One proton and three neutrons in the 0g9/2 shell with a Gaussian force: bounds on the lowest I = 11, T = 1 level

One proton and three neutrons occupy one j = 9/2 orbit, a finite basis of 20 states, as in the simplest model of ⁸⁴Nb on a ⁸⁰Zr core. In MeV,
H = −2 n₀ − 0.87 n₁ − 1.09 n₂ − 1.2 n₃ − 0.3 n₄ − 1.33 n₅ + 0.16 n₆ − 1.68 n₇ + 0.68 n₈ − 4.2 n₉,
where n_J counts the pairs of angular momentum J = 0, …, 9 (isospin 1 for even J, 0 for odd). The pair energies come, scaled and rounded, from an attraction ∝ exp(−r²/μ²) in even partial waves, and a repulsion half as strong in odd ones, with μ = 1.5 in units of the oscillator length. Bound E, the lowest of the four levels with total spin I = 11 and isospin T = 1.

Bounds are rounded outwards (lower ones down, upper ones up), and the certificate's collected terms down. Gaps and percentages come from the printed numbers.

⟨H⟩ depends only on the mean n_J ≥ 0, so minimizing it under any conditions that every state obeys bounds E from below. There are 4·3/2 = 6 pairs, so E ≥ 6·(−4.2) = −25.2. Written as a sum over pairs, T² fixes Y = n₀ + n₂ + n₄ + n₆ + n₈ at T(T + 1)/2 + 3·4·2/8 = 4. Likewise I² fixes X = 2 n₁ + 6 n₂ + 12 n₃ + 20 n₄ + 30 n₅ + 42 n₆ + 56 n₇ + 72 n₈ + 90 n₉ at I(I + 1) + 4·2·j(j + 1) = 132 + 198 = 330. These sum rules give −10.82, at n₀ = 23/12, n₈ = 25/12 and n₉ = 2.

The square of the rank-k multipole operator (k = 2, …, 9) can't be negative. Recoupled into pairs, it is G_k = 4 + 2 Σ R_k(J) n_J ≥ 0, with R_k(J) = −10(−1)^J{9/2 9/2 J; 9/2 9/2 k} (a 6j symbol). The isovector one (k ≥ 1) is G′_k = 12 + 2 (Σ_(J even) − 3 Σ_(J odd)) R_k(J) n_J ≥ 0. The SO(5) quasi-spin Casimir gives n₀ = [(4 − v)(22 − v)/4 + t(t + 1) − 2]/10 at seniority v and reduced isospin t. State counting allows (v, t) = (4, 1), so n₀ = 0.

Of these 18 inequalities the minimum violates three. Each step imposes the violated one that raises the bound most.
1. Imposing n₀ ≤ 0 gives E ≥ −9.39, at n₂ = 23/11, n₈ = 21/11 and n₉ = 2. In its place, G₃ (which was −0.70) would give −10.59 and G₅ (which was −0.66) would give −10.64.
Now all 18 hold. For a certificate, subtract the conditions with rounded multipliers, collect terms, and give all 6 pairs the lowest coefficient:
H ≥ H − 0.749 (−n₀) − 5.36 (Y − 4) − 0.0268 (X − 330)
≥ 30.284 − 6.611 n₀ − 0.924 n₁ − 6.611 n₂ − 1.522 n₃ − 6.196 n₄ − 2.134 n₅ − 6.326 n₆ − 3.181 n₇ − 6.610 n₈ − 6.612 n₉
≥ 30.284 − 6·6.612 ≥ −9.39.
Leaving out one group at a time, the linear program falls to −10.54 without seniority, and can spare the G′_k, the even-rank G_k or the odd-rank G_k.

Trial states in this sector bound E from above. One of greatest G₂, with n_J ≈ 0, 0, 0.67, 0.17, 0.63, 0.22, 1.00, 0.12, 1.70, 1.48, gives E ≤ −6.53. The best I = 11, T = 1 vector in 11 determinants (4 ms), with n_J ≈ 0, 0, 0.75, 0.11, 0.52, 0.27, 1.07, 0.15, 1.66, 1.48, gives E ≤ −6.60. The best vector's excess of 2.79 MeV over −9.39 comes from the certificate's terms (multiplier times value in the unrounded state), led by 4.478·0.270 for n₅ (43%), 5.09·0.106 for n₃ (19%), 3.431·0.148 for n₇ (18%), 0.286·1.07 for n₆ (11%) and 0.416·0.519 for n₄ (8%). The other 1% is rounding and smaller terms.

For O of the form a†a†a† (T1) or a†a†a (T2), the three-body terms of O†O + OO† ≥ 0 cancel, which leaves 49 matrix conditions on the n_J, of size ≤ 10. Step 1 violates four, above all T2 at rank 9/2 and isospin 1/2. That one implies −26 n₀ + 234 n₁ − 24 n₂ + 143 n₃ + 16 n₄ + 75 n₅ + 27 n₆ + 25 n₇ + 42 n₈ − 34 n₉ ≥ 0, where step 1 has −38, and this cut alone gives −8.78. With all 49, a minimum (uncertified) has n_J ≈ 0, 0.11, 1.78, 0.00, 0.21, 0.00, 0.002, 0.00, 2.01, 1.89.
conditions | E ≥ | gap | time
sum rules | −10.82 | 86% | <1 ms
linear program | −9.39 | 57% | 1 ms
+ T1 | −9.39 | 57% | 20 ms
+ T2 | −8.67 | 42% | 60 ms
Gaps to the upper bound are shares of the 4.88 MeV spread of the pair energies. So −8.67 ≤ E ≤ −6.60 MeV, with the lower bound from the T2 row, whose own certificate isn't printed.

Nearby spins have these numbers of levels, two lower bounds and upper bound.
I | levels | linear program | + T1, T2 | E ≤
7 | 8 | −10.89 | −9.83 | −6.93
8 | 6 | −10.87 | −9.71 | −8.22
9 | 6 | −10.53 | −9.51 | −7.82
10 | 4 | −9.72 | −8.87 | −6.92
11 | 4 | −9.39 | −8.67 | −6.60
12 | 2 | −8.74 | −8.43 | −5.82
13 | 2 | −8.04 | −8.04 | −5.73
14 | 1 | −7.29 | −7.24 | −4.52
The lowest T = 1 level lies at or below −8.22. Run on all 15 possible spins, listed or not, the linear program leaves I ≤ 12 for it, the least bound among the rest being −8.04 at I = 13. Adding T1 and T2 excludes no more.